A one-dimensional cluster A₃B₂ with contact forces

The real line holds three bosons A of mass 5 and two bosons B of mass 3. H = Σpᵢ²/2mᵢ + Σgᵢⱼδ(xᵢ − xⱼ) over ten pairs (ħ = 1), where g(AA) = −1, g(AB) = −4 and g(BB) = 0. Is A₃B₂ stable, and where is the bottom E of its spectrum?

Decimal bounds, including those on the margin of stability, are rounded outwards (lower ones down, upper ones up). Percentages come from the printed bounds.

A pair of reduced mass μ has the cusp exp(−κ|x|), with κ = −μg: κ(AA) = 1 × 5/2 = 5/2, κ(AB) = 4 × 15/8 = 15/2 and κ(BB) = 0 × 3/2 = 0. So A₂ is bound at −½ × 5/2 × 1 = −5/4 and AB is bound at −½ × 15/2 × 4 = −15.

Hall–Post: the internal kinetic energy is the sum of the pairs' relative ones with weights (mᵢ + mⱼ)/21, and each weight divides that pair's energy. That gives E ≥ −3 × (5/4)/(10/21) − 6 × 15/(8/21) = −1953/8 = −244.1250.

Barta: E is at least the least Hψ/ψ of any positive ψ. The product ψ of the ten cusps cancels every δ, and decays in each gap at the rate a = Σκ of the pairs spanning it. With vᵢ = −∂ᵢ ln ψ/mᵢ, the six orderings up to reflection have
ordering | a | v | Hψ/ψ = −Σ½mv² | probability, rounded to sum to 1
AAABB | 20, 35, 45, 45/2 | −4, −3, −2, 15/2, 15/2 | −40 − 45/2 − 10 − 675/8 − 675/8 = −965/4 | 0.1155
AABAB | 20, 35, 55/2, 45/2 | −4, −3, 5/2, 1, 15/2 | −40 − 45/2 − 75/8 − 5/2 − 675/8 = −635/4 | 0.1890
AABBA | 20, 35, 55/2, 20 | −4, −3, 5/2, 5/2, 4 | −40 − 45/2 − 75/8 − 75/8 − 40 = −485/4 | 0.2127
ABAAB | 20, 55/2, 55/2, 45/2 | −4, −5/2, 0, 1, 15/2 | −40 − 75/8 − 5/2 − 675/8 = −545/4 | 0.2406
ABABA | 20, 55/2, 55/2, 20 | −4, −5/2, 0, 5/2, 4 | −40 − 75/8 − 75/8 − 40 = −395/4 | 0.1353
BAAAB | 45/2, 55/2, 55/2, 45/2 | −15/2, −1, 0, 1, 15/2 | −675/8 − 5/2 − 5/2 − 675/8 = −695/4 | 0.1069
The least value, in AAABB, proves E ≥ −965/4 = −241.2500. The probabilities go as 1/Πa, halved for ABABA and BAAAB with no separate mirror image, and averaging with their unrounded values gives E ≤ −62170/419 ≤ −148.3770.

The v need not be a gradient. Squaring ∂ᵢ + mᵢvᵢ proves E ≥ −max Σ½mv² whenever the separation speeds of two neighbours, before and after their exchange, add up to at least −2g: 2 for AA, 8 for AB and 0 for BB. The optimum rounds to this, with v reversed and negated in mirror images.
ordering | v | Σ½mv²
AAABB | −3.38, −2.38, −1.38, 5.94, 5.94 | 153.3338
AABAB | −4.09, −3.09, 1.45, 2.13, 6.99 | 153.47665
AABBA | −4.31, −3.31, 2.04, 2.04, 5.18 | 153.3963
ABAAB | −4.81, −2.84, 0.62, 1.62, 7.12 | 153.50225
ABABA | −5.15, −2.65, 0, 2.65, 5.15 | 153.68
BAAAB | −7.03, −1, 0, 1, 7.03 | 153.2627
In ABAAB, for instance, AB has 1.97 + 6.03 = 8 with BAAAB, BA has 3.46 + 4.54 = 8 with AABAB, AA has 2 × 1 = 2 and AB has 5.5 + 2.5 = 8 with ABABA. Hence E ≥ −153.68.

For an upper bound, let the rate in a gap depend freely on the two groups that it separates: a = 22.1 for A–A₂B₂, 21.2 for B–A₃B, 35.6 for A₂–AB₂, 29.6 for AB–A₂B and 40.4 for B₂–A₃.
ordering | probability | v | Σ½mv² | contacts Σga
AAABB | 0.1437 | −4.42, −2.7, −0.96, 6.4, 106/15 | 205.7 | −22.1 − 35.6 − 161.6 = −219.3
AABAB | 0.1961 | −4.42, −2.7, 2, 1.68, 106/15 | 155.0 | −22.1 − 142.4 − 118.4 − 84.8 = −367.7
AABBA | 0.1882 | −4.42, −2.7, 2, 2.5, 4.42 | 131.3 | −22.1 − 142.4 − 88.4 = −252.9
ABAAB | 0.2359 | −4.42, −2.5, 0, 1.68, 106/15 | 140.2 | −88.4 − 118.4 − 29.6 − 84.8 = −321.2
ABABA | 0.1131 | −4.42, −2.5, 0, 2.5, 4.42 | 116.4 | −88.4 − 118.4 − 118.4 − 88.4 = −413.6
BAAAB | 0.1230 | −106/15, −1.68, 0, 1.68, 106/15 | 163.9 | −84.8 − 29.6 − 29.6 − 84.8 = −228.8
The unrounded entries give E ≤ −150.8508, and sums of 3, 8 and 24 such functions, with identical particles told apart and then symmetrized, give −151.3809, −151.7080 and −151.8656 (7.8 s).

Against E ≤ −151.8656, relative gaps are 61% for Hall–Post, 59% for Barta and 1.0% for the unrounded v, whose bound is −153.4348 (20 ms). Uncertified, the optimum's multipliers (and the trial state) give probability 0.226 (0.234) to ABAAB, 0.205 (0.205) to AABAB and 0.166 (0.175) to AABBA, the trial state's three likeliest orderings, while ⟨δ⟩ is 9.80 (10.17) for AA, 11.56 (11.39) for AB and 8.54 (8.55) for BB.

The same bound on the fragments gives thresholds of at least −83.0917 for A + A₂B₂, at least −72.1609 for B + A₃B, at least −53.8863 for AB + A₂B, at least −32.3861 for A₂ + AB₂ and −5 for B₂ + A₃. So A₃B₂ is stable, by at least 68.7739, or about 45% of |E|.